Mean inverse distances in the exact ground state of masses 2, 1 and ∞ and charges −1, −1 and 3

In the 3D continuum (ħ = 1), three particles with masses 2, 1 and ∞ and charges −1, −1 and 3 have
H = p₁²/4 + p₂²/2 + 1/r₁₂ − 3/r₁₃ − 3/r₂₃.
E is the bottom of the spectrum, with particle 3 fixed. Bound ⟨1/r₁₂⟩ and ⟨1/r₂₃⟩ in the ground state.

Final and intermediate bounds are rounded outwards (lower ones down, upper ones up), with their coefficients rounded in the safe direction and ⟨r₁₂⟩ up. Percentages come from the printed numbers.

1. A trial state. Any state's mean energy bounds E from above. Put r₁₂ = x + y, r₁₃ = x + z, r₂₃ = y + z, with volume r₁₂r₁₃r₂₃ dx dy dz. For the weight exp(−αx − βy − γz), let Π = αβγ. In units of 1/Π³, the overlap (the integral of 1) is 2(α + β + γ)(αβ + αγ + βγ) − 4Π, and the integral of 1/r₁₂ is 2α²β² + (α + β + γ)Π. By parts, ψ = e^(−F) has ⟨p²⟩ = ⟨∇²F⟩/2. Take ψ = exp(r₁₂/2 − 13r₁₃/2 − 3r₂₃).
ψ² has (α, β, γ) = (12, 5, 19), Π = 1140 and overlap 2·36·383 − 4·1140 = 23016. 1/r₁₂ gives 2·60² + 41040 = 48240, 1/r₁₃ gives 2·228² + 41040 = 145008 and 1/r₂₃ gives 2·95² + 41040 = 59090.
Then p₁² gives −(1/2)·48240 + (13/2)·145008 = 918432 and p₂² gives −(1/2)·48240 + 3·59090 = 153150. The kinetic energy is (1/4)·918432 + (1/2)·153150 = 306183 and the net attraction is −48240 + 3·145008 + 3·59090 = 564054.
Multiplying the exponents by λ gives ⟨H⟩ ≤ 13.3031λ² − 24.5070λ. At λ ≈ 0.9211, E ≤ −24.5070²/(4·13.3031) ≤ −11.286. That's below the threshold −9, so a ground state exists.

2. Bazley's bound. Without 1/r₁₂ the ground state is exp(−6r₁₃ − 3r₂₃), at −9 − 9/2 = −27/2, and the next level is 27/8 higher. The bare ground state has ⟨r₁₂⟩ = 3/12 + 3/6 − (3·6² + 7·6·3 + 3·3²)/(2·9³) = 185/324, so by Cauchy–Schwarz 1/r₁₂ is at least 1/(185/324) times its projector. That lifts this one state and leaves the next level where it is.
E ≥ −27/2 + min(1/(185/324), 27/8) = −4347/370 ≥ −11.749.

3. Varying the repulsion. The ground state is a trial state for H + s/r₁₂, so a lower bound L on that gives s⟨1/r₁₂⟩ ≥ L + 11.286.
s = −1: L = −27/2 = −13.5, so ⟨1/r₁₂⟩ ≤ 2.22.
s = −0.5: L = −27/2 + min((1/2)/0.5710, 27/8) ≥ −12.625, so ⟨1/r₁₂⟩ ≤ 2.68.
s = 0.4: L = −27/2 + min(1.4/0.5710, 27/8) ≥ −11.049, so ⟨1/r₁₂⟩ ≥ 0.592.
s = 0.9: L = −27/2 + min(1.9/0.5710, 27/8) ≥ −10.173, so ⟨1/r₁₂⟩ ≥ 1.23.
s = 1.8: L = −27/2 + min(2.8/0.5710, 27/8) = −10.125, so ⟨1/r₁₂⟩ ≥ 0.645.

4. Varying particle 2's attraction. The same works for H + s/r₂₃. For 1s exponents a and b, ⟨r₁₂⟩ = 3/(2a) + 3/(2b) − (3a² + 7ab + 3b²)/(2(a + b)³).
s = −2: the exponent becomes 5 and ⟨r₁₂⟩ ≤ 0.4024; L = −9 − 5²/2 + min(1/0.4024, 6.75) ≥ −19.015, so ⟨1/r₂₃⟩ ≤ 3.87.
s = −1: the exponent becomes 4 and ⟨r₁₂⟩ ≤ 0.463; L = −9 − 4²/2 + min(1/0.463, 6) ≥ −14.841, so ⟨1/r₂₃⟩ ≤ 3.56.
s = 1: the exponent becomes 2 and ⟨r₁₂⟩ ≤ 0.8008; L = −9 − 2²/2 + min(1/0.8008, 1.5) ≥ −9.752, so ⟨1/r₂₃⟩ ≥ 1.53.

5. The virial theorem. The kinetic energy is T = −E ≥ 11.286, and dilating the bare bound −27/2 limits the attraction to 2√((27/2)T). The repulsion is the attraction less 2T, and that limit falls for T > 27/8, so ⟨1/r₁₂⟩ ≤ 2(√((27/2)·11.286) − 11.286) ≤ 2.12.

Result: 1.23 ≤ ⟨1/r₁₂⟩ ≤ 2.12 and 1.53 ≤ ⟨1/r₂₃⟩ ≤ 3.56. The trial state has 1.93 and 2.36, and the widths are 46.1% and 86.0% of those, against 4.1% for the energy. A large basis gives 1.93 and 2.35 (uncertified).

Second case. Three particles with masses 2, 1 and ∞ and charges −1/2, −1 and 3 have
H = p₁²/4 + p₂²/2 + 1/(2r₁₂) − 3/(2r₁₃) − 3/r₂₃.

1. A trial state. Take ψ = exp(r₁₂/2 − 5r₁₃ − 11r₂₃/2).
ψ² has (α, β, γ) = (9, 10, 21), Π = 1890 and overlap 2·40·489 − 4·1890 = 31560. 1/r₁₂ gives 2·90² + 75600 = 91800, 1/r₁₃ gives 2·189² + 75600 = 147042 and 1/r₂₃ gives 2·210² + 75600 = 163800.
Then p₁² gives −(1/2)·91800 + 5·147042 = 689310 and p₂² gives −(1/2)·91800 + (11/2)·163800 = 855000. The kinetic energy is (1/4)·689310 + (1/2)·855000 = 1199655/2 and the net attraction is −(1/2)·91800 + (3/2)·147042 + 3·163800 = 666063.
Multiplying the exponents by λ gives ⟨H⟩ ≤ 19.0060λ² − 21.1046λ. At λ ≈ 0.5552, E ≤ −21.1046²/(4·19.0060) ≤ −5.8587. That's below the threshold −9/2, so a ground state exists.

2. Bazley's bound. Without 1/(2r₁₂) the ground state is exp(−3r₁₃ − 3r₂₃), at −9/4 − 9/2 = −27/4, and the next level is 27/16 higher. The bare ground state has ⟨r₁₂⟩ = 35/(16·3) = 35/48, so by Cauchy–Schwarz 1/(2r₁₂) is at least (1/2)/(35/48) times its projector.
E ≥ −27/4 + min((1/2)/(35/48), 27/16) = −849/140 ≥ −6.0643.

3. Varying the repulsion. The ground state is a trial state for H + s/r₁₂, so a lower bound L on that gives s⟨1/r₁₂⟩ ≥ L + 5.8587.
s = −0.5: L = −27/4 = −6.75, so ⟨1/r₁₂⟩ ≤ 1.79.
s = −0.25: L = −27/4 + min((1/4)/0.7292, 27/16) ≥ −6.4072, so ⟨1/r₁₂⟩ ≤ 2.20.
s = 0.35: L = −27/4 + min(0.85/0.7292, 27/16) ≥ −5.5844, so ⟨1/r₁₂⟩ ≥ 0.783.
s = 0.7: L = −27/4 + min(1.2/0.7292, 27/16) ≥ −5.1044, so ⟨1/r₁₂⟩ ≥ 1.07.
s = 1.3: L = −27/4 + min(1.8/0.7292, 27/16) = −5.0625, so ⟨1/r₁₂⟩ ≥ 0.612.

4. Varying particle 2's attraction. The same works for H + s/r₂₃.
s = −1: the exponent becomes 4 and ⟨r₁₂⟩ ≤ 0.6433; L = −9/4 − 4²/2 + min((1/2)/0.6433, 1.6875) ≥ −9.4728, so ⟨1/r₂₃⟩ ≤ 3.62.
s = −0.6: the exponent becomes 3.6 and ⟨r₁₂⟩ ≤ 0.6707; L = −9/4 − 3.6²/2 + min((1/2)/0.6707, 1.6875) ≥ −7.9846, so ⟨1/r₂₃⟩ ≤ 3.55.
s = 0.6: the exponent becomes 2.4 and ⟨r₁₂⟩ ≤ 0.8244; L = −9/4 − 2.4²/2 + min((1/2)/0.8244, 1.6875) ≥ −4.5235, so ⟨1/r₂₃⟩ ≥ 2.22.
s = 1: the exponent becomes 2 and ⟨r₁₂⟩ ≤ 0.926; L = −9/4 − 2²/2 + min((1/2)/0.926, 1.5) ≥ −3.7101, so ⟨1/r₂₃⟩ ≥ 2.14.

5. The virial theorem. The kinetic energy is T = −E ≥ 5.8587, and dilating the bare bound −27/4 limits the attraction to 2√((27/4)T). The repulsion is the attraction less 2T, and that limit falls for T > 27/16, so ⟨1/r₁₂⟩ ≤ 2(√((27/4)·5.8587) − 5.8587)/(1/2) ≤ 1.72.

Result: 1.07 ≤ ⟨1/r₁₂⟩ ≤ 1.72 and 2.22 ≤ ⟨1/r₂₃⟩ ≤ 3.55. The trial state has 1.61 and 2.88, and the widths are 40.4% and 46.2% of those, against 3.5% for the energy. A large basis gives 1.64 and 2.86 (uncertified).